One electron in LiH₂⁴⁺, with neighbouring nuclei 0.5 bohr apart

Nuclei of charges 3, 1 and 1 are fixed with the last two 0.5 bohr from the first, at a right angle. In atomic units and in the continuum, an electron has h = −∇²/2 − Σ Zₖ/rₖ. Bound its lowest level E.

Final and intermediate bounds are rounded outwards (lower ones down, upper ones up), with their coefficients and those of P rounded in the safe direction and distances between nuclei down. Gaps come from the printed bounds.

1. The united atom. With kinetic shares 3/5, 1/5, 1/5, h is an average of atoms of charge 5, so E ≥ −5²/2 = −12.5.

2. One function on each nucleus. With K = (κ² − ∇²)/2, each 1/rₖ is K/κ on e^(−κrₖ) and at most K/(2κ) on its K-orthogonal complement (Coulomb Sturmians). In K's inner product their normalized overlap is S = (1 + κd)e^(−κd) at distance d. So h's nth level is at least −κ²/2 if Σ Zₖ + λₙ ≤ 2κ, where λₙ is the nth largest eigenvalue of SₖₗZₗ.
At κ = 4.20, S is at most 0.3797 (d = 0.5) and 0.2037 (d = 0.5√2), and λ₁ is at most the largest row sum with the weights 1, 0.52, 0.52:
nucleus 1: 3 + 1.04·0.3797 ≤ 3.395
nuclei 2 and 3: 1 + (3·0.3797 + 0.52·0.2037)/0.52 ≤ 3.395
As 5 + 3.395 ≤ 2·4.20, E ≥ −4.20²/2 = −8.82.

3. Sharing between pairs of nuclei. Take a charge 1 from each end of 1–2, 1–3, and share the kinetic energy in proportion to charge. That makes h an average of diatomics h′ with charges 5/2 and 5/2, and of atoms of charge 5 with weight 1/5. Let R be a diatomic's length, and r₁ and r₂ the distances to its ends. Put ξ = (r₁ + r₂)/R, η = (r₂ − r₁)/R, x = η² and ψ = (ξ + c)^σ·e^(−pξ)P(x), with σ = 5R/(2p) − 1. Then h′ψ/ψ + 2p²/R² = (GP/P − f)/(2r₁r₂), where y = 1/(ξ + c),
f = σ[2pc + σ + 1 − 2(p(c² − 1) + cσ)y + (σ − 1)(c² − 1)y²] and GP = (1 − x)(p²P − 2P′ − 4xP″) + 4xP′.
By Barta's inequality, P > 0 and GP ≥ P·max f prove that h′ is at least −2p²/R². P comes from the power series, and a polynomial is nonnegative on [0, 1] if its coefficients' running sums are.
R = 0.5, p = 1.03: σ = 2.5/2.06 − 1 ≈ 0.21359, and c = 0.9 gives f ≤ 0.656 + 0.002y + 0.032y² ≤ 0.666 for 0 < y ≤ 1/1.9. P = 1 + 0.19x + 0.01x² has GP − 0.666P = 0.0149 + 0.034131x + 0.002378x² − 0.010609x³, with running sums 0.0149, 0.049031, 0.051409, 0.0408. So h′ ≥ −2·1.03²/0.5² ≥ −8.488.
Hence E ≥ −0.2·(25/2) − 0.8·8.488 ≥ −9.291.

4. A trial state. Put (2 + s)e^(−s) at nucleus 1, with s = 4.5r. Its kinetic energy is (7/26)·4.5², and its potential is 4.5·v(s), with v = 1/s − (1/s + 33/26 + 7s/13 + s²/13)e^(−2s).
Charge 3 at the centre: v = 19/26.
Charge 2 at distance 0.5: s = 2.25 and v ≥ 0.40762.
So E ≤ (7/26)·4.5² − 4.5·(3·(19/26) + 2·0.40762) ≤ −8.082.

Result: −8.82 ≤ E ≤ −8.082. Relative to the trial state's total binding, 8.082, the gaps are 54.7% (united atom), 9.1% (Sturmians) and 15.0% (pairs of nuclei). A Gaussian basis gives −8.261 (uncertified), 0.559 above the lower bound and 0.179 below the upper. The nuclei repel by 6/0.5 + 1/(0.5√2) ≥ 13.414, so the total is at least 4.594, above the −9/2 of separated nuclei.

Second case. Nuclei of charges 3, 1 and 1 are fixed with the last two 0.8 bohr from the first, at a right angle.

1. The united atom. As in the last case.

2. One function on each nucleus.
At κ = 4.05, S is at most 0.1661 (d = 0.8) and 0.0572 (d = 0.8√2), and λ₁ is at most the largest row sum with the weights 1, 0.25, 0.25:
nucleus 1: 3 + 0.5·0.1661 ≤ 3.084
nuclei 2 and 3: 1 + (3·0.1661 + 0.25·0.0572)/0.25 ≤ 3.051
As 5 + 3.084 ≤ 2·4.05, E ≥ −4.05²/2 ≥ −8.202.

3. Sharing between pairs of nuclei. Take a charge 1 from each end of 1–2, 1–3, and share the kinetic energy in proportion to charge. That makes h an average of diatomics h′ with charges 5/2 and 5/2, and of atoms of charge 5 with weight 1/5.
R = 0.8, p = 1.49: σ = 4/2.98 − 1 ≈ 0.34228, and c = 0.9 gives f ≤ 1.378 − 0.017y + 0.043y² ≤ 1.381 for 0 < y ≤ 1/1.9. P = 1 + 0.41x + 0.05x² has GP − 1.381P = 0.0191 − 0.016069x + 0.131714x² − 0.111005x³, with running sums 0.0191, 0.003031, 0.134745, 0.02374. So h′ ≥ −2·1.49²/0.8² ≥ −6.938.
Hence E ≥ −0.2·(25/2) − 0.8·6.938 ≥ −8.051.

4. A ball around each nucleus. For any vector field F, −∇² ≥ div F − F². Take F outward, of size Z(1 − x²) with x = r/a, in disjoint balls of radius a, and zero outside. In a ball that leaves the potential −W, with W ≤ Z²(1 − x²)²/2 + 2Zx/a + Σ Zₖ/(dₖ − ax), summed over the other nuclei at distances dₖ. That sum is convex, so it lies below its chord. The resulting quartic is convex for x ≥ 0.6, and below that x² − x⁴/2 ≥ 0.82x². Outside the balls the attraction is harmonic, so it peaks on a surface, where it's below W. Hence E ≥ −max W.
Nucleus 1, a = 0.52: the chord runs from 2/0.8 = 2.5 to 2/0.28 ≤ 7.143, so
W ≤ 7 + 16.19x − 9x² + 9x⁴/2 ≤ max(7 + 0.6·16.19 − 0.36·7.38, 18.69) = 18.69.
Nuclei 2 and 3, a = 0.28: the chord runs from 3/0.8 + 1/1.131 ≤ 4.635 to 3/0.52 + 1/0.851 ≤ 6.945, so
W ≤ 5.135 + 9.453x − x² + x⁴/2 ≤ max(5.135 + 0.6·9.453 − 0.36·0.82, 14.088) = 14.088.
So E ≥ −18.69.

5. A trial state. Put e^(−s) at nucleus 1, with s = 3.1r. Its kinetic energy is (1/2)·3.1², and its potential is 3.1·v(s), with v = 1/s − (1/s + 1)e^(−2s).
Charge 3 at the centre: v = 1.
Charge 2 at distance 0.8: s = 2.48 and v ≥ 0.39338.
So E ≤ (1/2)·3.1² − 3.1·(3 + 2·0.39338) ≤ −6.933.

Result: −8.051 ≤ E ≤ −6.933. Relative to the trial state's total binding, 6.933, the gaps are 80.3% (united atom), 18.3% (Sturmians), 16.1% (pairs of nuclei) and 170% (balls). A Gaussian basis gives −7.027 (uncertified). The nuclei repel by 6/0.8 + 1/(0.8√2) ≥ 8.383, so the total is at least 0.332, above the −9/2 of separated nuclei.

Third case. Nuclei of charges 3, 1 and 1 are fixed with the last two 3 bohr from the first, at a right angle.

1. The united atom. As in the last case.

2. A ball around each nucleus.
Nucleus 1, a = 1.95: the chord runs from 2/3 ≤ 0.6667 to 2/1.05 ≤ 1.905, so
W ≤ 5.1667 + 4.316x − 9x² + 9x⁴/2 ≤ max(5.1667 + 4.316²/(4·7.38), 4.9827) ≤ 5.798.
Nuclei 2 and 3, a = 1.05: the chord runs from 3/3 + 1/4.242 ≤ 1.236 to 3/1.95 + 1/3.192 ≤ 1.852, so
W ≤ 1.736 + 2.521x − x² + x⁴/2 ≤ max(1.736 + 0.6·2.521 − 0.36·0.82, 3.757) = 3.757.
So E ≥ −5.798.

3. A trial state. Put e^(−s) at nucleus 1, with s = 3r. Its kinetic energy is (1/2)·3², and its potential is 3·v(s), with v = 1/s − (1/s + 1)e^(−2s).
Charge 3 at the centre: v = 1.
Charge 2 at distance 3: s = 9 and v ≥ 0.11111.
So E ≤ (1/2)·3² − 3·(3 + 2·0.11111) ≤ −5.166.

Result: −5.798 ≤ E ≤ −5.166. Relative to the trial state's total binding, 5.166, the gaps are 142% (united atom) and 12.2% (balls). The nuclei repel by 6/3 + 1/(3√2) ≥ 2.235, so the total is at least −3.563, above the −9/2 of separated nuclei.